A bulk exciton with Rashba coupling in both bands

In effective atomic units, H = ½p² + ½(σ_xp_y − σ_yp_x) − 0.4(τ_xp_y − τ_yp_x) − 1/r describes the relative motion at zero total momentum, with Pauli matrices σ and τ for the two carriers and no exchange. Enclose E, the lowest level with J_z = L_z + (σ_z + τ_z)/2 = 0, even parity under x → −x combined with σ_xτ_x and even parity in z, in the 3D continuum.

Bounds are rounded outwards (lower ones down, upper ones up), and each ε up to which W ≥ 0 is proved is rounded down. Gaps and percentages come from the printed numbers.

The mirror parity makes the two helicities equal, so the couplings add. Without the attraction, H₀ has in this sector the lowest band ½p² − √((0.1p_y)² + (0.1p_x)²). Its minimum is at |p| = 0.1, where the energy is E₀ = −0.1²/2 = −0.005. Below, a label (m, spin) stands for its normalized projection on the mirror sector, so that m = 0 with ↑↓ has the spinor (|↑↓⟩ + |↓↑⟩)/√2.

Absorbing the coupling into a matrix gauge field costs at most (0.81 + 0.81)/2, so the diamagnetic inequality gives E ≥ −0.5 − 0.81 = −1.31. Giving 0.45p² to the attraction puts its lowest level in this sector, n = 1, at −0.5/0.9. Then the band of H₀ − 0.45p² starts at −0.1²/0.2 = −0.05. Together, E ≥ −0.6056. From above, the trial function e^(−λr) with nℓ, m, spin = 1s, 0, ↑↓ has ⟨H⟩ = 0.5λ² − λ, and λ = 1 gives E ≤ −0.5.

To prove E ≥ ε, show that H − ε has no negative eigenvalue. For a share t of the kinetic energy, write H − ε = [t(p² + λ²)/2 − 1/r] + W. The bracket is diagonal in the Sturmians, which are Coulomb functions with the common exponent λ and ⟨1/r⟩ = 1. Its entries are tλn − 1, with n = radial nodes + ℓ + 1, so only the first few are negative. If W ≥ 0, then W ≥ WP(PWP)⁻¹PW for any projector P (Aronszajn), and with P on a few Sturmians that leaves a finite matrix. For one function φ, with w = ⟨s, Wφ⟩ on each Sturmian s, the determinant changes sign, so that one negative eigenvalue is lifted, if ⟨φ, Wφ⟩ + Σw²/(tλn − 1) < 0. Sturmians left out of a table have w = 0.

Take t = 0.91, λ = 1 and ε = −0.5111. Then the band of H₀ − 0.455p² starts at −0.1²/0.18 = −1/18. That is at least ε + tλ²/2 = −0.0561, so W ≥ 0. For the single Sturmian φ with nℓ, m, spin = 1s, 0, ↑↓,
  Wφ = [0.09/r + 0.0111 + ½(σ_xp_y − σ_yp_x) − 0.4(τ_xp_y − τ_yp_x)]φ.
The table has each operator's element between s and φ at λ = 1. By scaling, w is their sum with the weights 0.0111, 0.5 and −0.4, plus 0.09 for s = φ.
s (nℓ, m, spin) | overlap | σ_xp_y − σ_yp_x | τ_xp_y − τ_yp_x | w | tλn − 1 | w²/(tλn − 1)
1s, 0, ↑↓ | 1 | 0 | 0 | 0.10110 | −0.09 | −0.11357
2s, 0, ↑↓ | −√2/2 | 0 | 0 | −0.0078489 | 0.82 | 7.51e-5
2p, 1, ↓↓ | 0 | −1 | −1 | −0.10000 | 0.82 | 0.012195
The last column and ⟨φ, Wφ⟩ = 0.10110 add up to −2.0e-4 < 0. That lifts the bracket's only negative entry, so E ≥ −0.5111.

Now P takes all Sturmians with n ≤ N. The upper bound is Rayleigh–Ritz's in the same shells, with its own λ, and both are checked in interval arithmetic.
N | functions | λ | t | lower | upper | gap/binding | seconds, given λ
1 | 1 | 1 | 0.91 | −0.5110 | −0.5000 | 0.022 | 0.01
2 | 3 | 1 | 0.909 | −0.5099083 | −0.509854 | 1.1e-4 | 0.009
3 | 6 | 1 | 0.909 | −0.50990323 | −0.50990288 | 6.9e-7 | 0.009
The binding energy obeys 0.50490288 ≤ E₀ − E ≤ 0.50490323, and relative gaps use its lower end. The earlier lower bounds fall short of the best upper one by 158% (diamagnetic inequality), 19% (shared kinetic energy) and 0.24% (one-function projection).

Perturbation theory from −1/2 adds −0.01 (ℓ = 1) at second order. Its total, −0.5100000, is below the best lower bound by 0.019% of the binding energy.

At N = 2 and λ = 1, a small t leaves more Sturmians with tλn < 1, and a large t makes W ≥ 0 fail sooner:
t | 1/(tλ) | W ≥ 0 is proved up to ε = | lower
0.09 | 11.1 | −0.0505 | none found
0.2 | 5.00 | −0.1063 | none found
0.5 | 2.00 | −0.2600 | −0.51006
0.909 | 1.10 | −0.5095 | −0.5099083
0.95 | 1.05 | −0.5750 | −0.5751

The best Ritz function's moments (uncertified), with the first trial's in brackets, are ⟨1/r⟩ ≈ 1.00 (1.00), ⟨r⟩ ≈ 1.50 (1.50), ⟨σ_xp_y − σ_yp_x⟩ ≈ −0.196 (0), ⟨τ_xp_y − τ_yp_x⟩ ≈ −0.196 (0) and ⟨σ·τ⟩ ≈ 1.00 (1.00). The weights of ℓ = 0 and 1 are 0.9809 and 0.0191.

Other levels, bounded the same way:
sector | level | lower | upper | level − E ≥ | ≤
J_z = 0, odd mirror parity, even in z | 1 | −1.10242 | −1.10239 | −0.59252 | −0.59248
J_z = 1, even in z | 1 | −0.96363 | −0.96362 | −0.45373 | −0.45371
J_z = 2, even in z | 1 | −0.68569 | −0.68566 | −0.17579 | −0.17575

The sector's lowest level of H + g(σ_xp_y − σ_yp_x) is concave in g, and its slope is the mean ⟨σ_xp_y − σ_yp_x⟩. So the chords between lower bounds at ±g and E ≤ −0.50990288 enclose that mean.
g | lower at g | lower at −g | mean ≥ | ≤
0.1 | −0.53858650 | −0.50000001 | −0.29 | −0.09
0.01 | −0.51195927 | −0.50803612 | −0.206 | −0.186
0.002 | −0.51029940 | −0.50951463 | −0.1983 | −0.1941